Free energy of the Ising antiferromagnet in a field on the martini lattice

The infinite martini lattice has sites A, B, C and D in each cell (x,y). The bonds are A–B, A–C, A–D(0,−1), B–C, B–D(−1,0), C–D and their translates, where a bare letter means cell 0. Each site has a spin + or −, and δᵢⱼ is 1 for equal spins and 0 otherwise, while uᵢ is 1 for + and 0 for −. The Boltzmann weight has a factor (1/2)^δᵢⱼ for each bond and 2^uᵢ for each site. Up to a shift of the energy's zero, that is H = −ΣJσᵢσⱼ − hΣσᵢ with βJ = −0.347 and βh = 0.347. Z sums these weights on a box of N sites with free boundaries. Bound p = lim (ln Z)/N, which is −βf per site.

Bounds are rounded outwards (lower ones down, upper ones up). Gaps and percentages come from the printed numbers.

Give the states +, − independent probabilities (7/12, 5/12) on every site. By Gibbs–Bogoliubov, p is at least any state's entropy plus its mean log weight, here 0.6792 + (37/48) ln(1/2) + (7/12) ln 2, so p ≥ 0.5492.

Order the sites by y, then x, then letter, and write the weight as a product of one factor W per site, which depends on that site and on a few earlier ones, its shield. Summing over the last site turns its W into a number R(shield), and so on backwards, so each site multiplies Z by between min R and max R. Moving a positive factor from some sites in one W to their translates in another leaves p unchanged, and can make R more even. Each site is numbered 0, and its shield 1, 2, … is the first k of its list, but always includes those before the semicolon, with which it interacts.
A: D(0,−1); D(−1,0), D(1,−1), D(2,−1), D(3,−1), D(−2,0), D(4,−1)
B: A, D(−1,0); D(1,−1), D(2,−1), D(3,−1), D(−2,0), D(4,−1)
C: B, A; D(1,−1), D(−1,0), D(2,−1), D(3,−1), D(−2,0)
D: C; D(1,−1), D(−1,0), D(2,−1), D(3,−1), D(−2,0), D(4,−1)

With nothing moved, only the sites that interact with site 0 matter.
A: W = (1/2)^(−u₀ + δ₀₁), so R(+) = 2, R(−) = 2 + 1/2 = 5/2.
B: W = (1/2)^(−u₀ + δ₀₁ + δ₀₂), so R(++) = R(+−) = R(−+) = 1/2 + 1 = 3/2, R(−−) = 2 + 1/4 = 9/4.
C: W = (1/2)^(−u₀ + δ₀₁ + δ₀₂), so R(++) = R(+−) = R(−+) = 1/2 + 1 = 3/2, R(−−) = 2 + 1/4 = 9/4.
D: W = (1/2)^(−u₀ + δ₀₁), so R(+) = 2, R(−) = 2 + 1/2 = 5/2.
Hence 2 × 3/2 × 3/2 × 2 ≤ e^(4p) ≤ 5/2 × 9/4 × 9/4 × 5/2, and 0.549 ≤ p ≤ 0.864.

At k = 1, move factors from 1,2 of C to 0,1 of B; 1 of A to 0 of D; 1 of B to 0 of A; 2 of B to 0 of D; 2 of C to 0 of A; 1 of C to 0 of B and 1 of D to 0 of C.
A: W = (1/2)^(−u₀ + δ₀₁) · (31/27)^u₁ · (17/19)^u₀ · (11/13)^u₀, so R(+) = 0.869 + 1.148 = 2.017, R(−) = 1.514 + 0.500 = 2.014.
B: W = (1/2)^(−u₀ + δ₀₁ + δ₀₂) · (16/13)^δ₀₁ · (19/17)^u₁ · (20/17)^u₂ · (11/13)^u₀, so R(++) = 0.685 + 1.315 = 2.000, R(+−) = 1.164 + 0.559 = 1.723, R(−+) = 0.995 + 0.724 = 1.719, R(−−) = 1.692 + 0.308 = 2.000.
C: W = (1/2)^(−u₀ + δ₀₁ + δ₀₂) · (13/16)^δ₁₂ · (13/11)^(u₁ + u₂) · (22/25)^u₀, so R(++) = 0.499 + 1.135 = 1.634, R(+−) = R(−+) = 1.040 + 0.591 = 1.631, R(−−) = 1.430 + 0.203 = 1.633.
D: W = (1/2)^(−u₀ + δ₀₁) · (27/31)^u₀ · (17/20)^u₀ · (25/22)^u₁, so R(+) = 0.8413 + 1.1364 ≈ 1.978, R(−) = 1.481 + 0.500 = 1.981.
Hence, rounding outwards, 2.014 × 1.719 × 1.630 × 1.977 ≤ e^(4p) ≤ 2.018 × 2.000 × 1.635 × 1.981, and 0.603 ≤ p ≤ 0.643.

At k = 2, move factors from 1,2 of B to 0,2 of A; 1,2 of C to 0,1 of B; 1 of A to 0 of D; 1 of B to 0 of A; 2 of B to 0 of D; 2 of C to 0 of A; 1 of C to 0 of B and 1 of D to 0 of C.
A: W = (1/2)^(−u₀ + δ₀₁) · (29/25)^δ₀₂ · (15/13)^u₁ · (17/19)^u₀ · (11/13)^u₀, so R(++) = 1.013 + 1.154 = 2.167, R(+−) = 0.874 + 1.338 = 2.212, R(−+) = 1.756 + 0.500 = 2.256, R(−−) = 1.514 + 0.580 = 2.094.
B: W = (1/2)^(−u₀ + δ₀₁ + δ₀₂) · (25/29)^δ₁₂ · (16/13)^δ₀₁ · (19/17)^u₁ · (20/17)^u₂ · (11/13)^u₀, so R(++) = 0.590 + 1.134 = 1.724, R(+−) = 1.164 + 0.559 = 1.723, R(−+) = 0.995 + 0.724 = 1.719, R(−−) = 1.459 + 0.265 = 1.724.
C: W = (1/2)^(−u₀ + δ₀₁ + δ₀₂) · (13/16)^δ₁₂ · (13/11)^(u₁ + u₂) · (22/25)^u₀, so R(++) = 0.499 + 1.135 = 1.634, R(+−) = R(−+) = 1.040 + 0.591 = 1.631, R(−−) = 1.430 + 0.203 = 1.633.
D: W = (1/2)^(−u₀ + δ₀₁) · (13/15)^u₀ · (17/20)^u₀ · (25/22)^u₁, so R(++) = R(+−) = 221/264 + 25/22 = 521/264, R(−+) = R(−−) = 221/150 + 1/2 = 148/75.
Hence, rounding outwards, 2.094 × 1.719 × 1.630 × 148/75 ≤ e^(4p) ≤ 2.257 × 1.725 × 1.635 × 521/264, and 0.612 ≤ p ≤ 0.633.

Next, arbitrary moved factors are optimized for each side separately, the lower one by a local search. The upper bound is then the Markov entropy decomposition, which replaces the entropy per site by that of a site given its shield. Gaps are relative to Δ = p − 0.5199, the gain over uniformly random states, which is 0.104 at the midpoint of the best bounds.
k | shield states | p ≥ | p ≤ | gap/Δ | time
1 | 12 | 0.610 | 0.642 | 31% | 0.1 s
2 | 16 | 0.6224 | 0.6258 | 3.3% | 0.1 s
3 | 32 | 0.62378 | 0.62404 | 0.25% | 0.2 s
4 | 64 | 0.623855 | 0.623933 | 0.075% | 0.2 s
5 | 128 | 0.6238958 | 0.6239018 | 0.0058% | 0.2 s
6 | 256 | 0.6238982 | 0.6239001 | 0.0018% | 0.3 s
7 | 512 | 0.62389900 | 0.62389915 | 0.00014% | 0.6 s

The Bethe approximation, 0.6323, lies 8.1% of Δ above the best upper bound. At k = 7, the upper bound is 0.864 with nothing moved, 0.6811 with one-site factors, 0.6239702 with pairs, 0.62389929 with triples and 0.62389915 with four-site factors, as with all factors.

The local distribution that attains the k = 7 upper bound has, uncertified, ⟨δᵢⱼ⟩ = 0.376 and ⟨uᵢ⟩ = 0.573, against 0.514 and 0.583 in the product state. With the weight 2^(uᵢ) changed to w^(uᵢ), w = 1000/501 gives p ≤ 0.62275541 and w = 501/250 gives p ≤ 0.62504330. As p is convex in ln w, with slope ⟨uᵢ⟩, chords to p ≥ 0.62389900 prove 0.57236 ≤ ⟨uᵢ⟩ ≤ 0.57273, averaged over sites.